An electron in a layer with a magnetic field: hypervirial bounds

In effective atomic units, H = −½ d²/dz² + 0.03125z² acts in the 1D continuum region 0 < z < 3, with ψ = 0 on both walls. A magnetic field B = 0.25 lies in the plane of the walls, and the momentum along them centres its parabola at z = 0. Use moments of the density to locate E, the lowest level, and its force on the wall at z = R = 3, meaning −∂E/∂R at fixed potential.

Bounds, including intermediate ones, are rounded outwards (lower ones down, upper ones up), and the e at which the search starts is rounded down. Gaps come from the printed numbers.

With z = 3x and e = 18E, u = ψ obeys −u″ + Qu = eu, where Q = (81/16)x². Let ∫u² dx = 1 and w = u′(1)². For g(0) = 0, the commutator with g∂ + ∂g gives ⟨Dg⟩ = g(1)w, where Dg = ½g‴ + 2(e − Q)g′ − Q′g. So
  g = x: w = 2e − (81/4)⟨x²⟩
  g = x²: w = 4e⟨x⟩ − (243/8)⟨x³⟩
  g = x³: w = 6e⟨x²⟩ + 3 − (81/2)⟨x⁴⟩
  g = x⁴: w = 8e⟨x³⟩ + 12⟨x⟩ − (405/8)⟨x⁵⟩
  g = x⁵: w = 10e⟨x⁴⟩ + 30⟨x²⟩ − (243/4)⟨x⁶⟩
  g = x⁶: w = 12e⟨x⁵⟩ + 60⟨x³⟩ − (567/8)⟨x⁷⟩
  g = x⁷: w = 14e⟨x⁶⟩ + 105⟨x⁴⟩ − 81⟨x⁸⟩
If Dg > 0 inside and g(1) ≤ 0, the two sides have opposite signs, so no level has that e. Dg is linear in e, so checking two energies excludes all between. The windows below are placed knowing the levels, from local-energy bounds.

Since 0.03125z² ≥ 0, and the lowest level without it is at least 0.5483, E ≥ 0.5483. The search therefore starts at e = 9.

g = 13x − 57x² − 77x³ + 361x⁴ − 344x⁵ + 104x⁶ has g(1) = 0 and
  Dg = e(26 − 228x − 462x² + 2888x³ − 3440x⁴ + 1248x⁵) − 231 + 4332x − (42333/4)x² + (63771/8)x³ + (6237/2)x⁴ − (146205/8)x⁵ + 20898x⁶ − 7371x⁷.
At e = 9 that is 3 + 2280x − (58965/4)x² + (271707/8)x³ − (55683/2)x⁴ − (56349/8)x⁵ + 20898x⁶ − 7371x⁷, which stays above 2.3 on 0 < x < 1, coming closest near x = 0.79.
At e = 9.5 that is 16 + 2166x − (59889/4)x² + (283259/8)x³ − (59123/2)x⁴ − (51357/8)x⁵ + 20898x⁶ − 7371x⁷, which stays above 0.63 on 0 < x < 1, coming closest near x = 0.45.
This excludes 9 ≤ e ≤ 9.5.

g = 3x − x² − 14x³ − 15x⁴ + 84x⁵ − 83x⁶ + 26x⁷ has g(1) = 0 and
  Dg = e(6 − 4x − 84x² − 120x³ + 840x⁴ − 996x⁵ + 364x⁶) − 42 − 180x + (9837/4)x² − (39597/8)x³ + 3297x⁴ + (6075/8)x⁵ − 5103x⁶ + (47061/8)x⁷ − 2106x⁸.
At e = 9.5 that is 15 − 218x + (6645/4)x² − (48717/8)x³ + 11277x⁴ − (69621/8)x⁵ − 1645x⁶ + (47061/8)x⁷ − 2106x⁸, which stays above 1.4 on 0 < x < 1, coming closest near x = 0.75.
At e = 10.5 that is 21 − 222x + (6309/4)x² − (49677/8)x³ + 12117x⁴ − (77589/8)x⁵ − 1281x⁶ + (47061/8)x⁷ − 2106x⁸, which stays above 0.015 on 0 < x < 1, coming closest near x = 0.53.
This excludes 9.5 ≤ e ≤ 10.5.

g = −2x² + 2x³ + 21x⁴ − 53x⁵ + 45x⁶ − 13x⁷ has g(1) = 0 and
  Dg = e(−8x + 12x² + 168x³ − 530x⁴ + 540x⁵ − 182x⁶) + 6 + 252x − 1590x² + (11043/4)x³ − 1446x⁴ − (8505/8)x⁵ + (12879/4)x⁶ − (25515/8)x⁷ + 1053x⁸.
At e = 19 that is 6 + 100x − 1362x² + (23811/4)x³ − 11516x⁴ + (73575/8)x⁵ − (953/4)x⁶ − (25515/8)x⁷ + 1053x⁸, which stays above 0.95 on 0 < x < 1, coming closest near x = 0.67.
At e = 25 that is 6 + 52x − 1290x² + (27843/4)x³ − 14696x⁴ + (99495/8)x⁵ − (5321/4)x⁶ − (25515/8)x⁷ + 1053x⁸, which stays above 0.28 on 0 < x < 1, coming closest near x = 0.76.
This excludes 19 ≤ e ≤ 25.

Local-energy bounds show that the lowest level is the only one between e = 10.5 and 19, with the next Δ ≈ 29.8 higher. For each degree of g, linear programs extend chains of excluded windows inwards from those two values until the steps become small, each aimed part of the way to the known level and checked exactly. On what is left, any g with g(1) = 1 puts w between the extremes of Dg.
degree | new windows | e ≥ | e ≤ | gap/Δ | w ≥ | w ≤ | seconds
4 | 0 | 10.5 | 19.0 | 0.29 | 15 | 32 | 0.06
6 | 10 | 10.5 | 13.8 | 0.11 | 15.6 | 21.7 | 0.2
8 | 14 | 11.18 | 11.44 | 0.0087 | 16.88 | 17.34 | 0.3
10 | 16 | 11.266 | 11.278 | 4.0e-4 | 17.034 | 17.054 | 0.5
12 | 14 | 11.27221 | 11.27259 | 1.3e-5 | 17.04482 | 17.04551 | 0.6
The best of these give 0.626233 ≤ E ≤ 0.626255, and the force w/(2R³) = w/54 lies between 0.315644 and 0.315658.

The eigenfunction has e ≈ 11.27, ⟨x⟩ ≈ 0.4890 and ⟨x²⟩ ≈ 0.2716 (uncertified), so the first relation reads w ≈ 22.54 − 5.50 ≈ 17.0.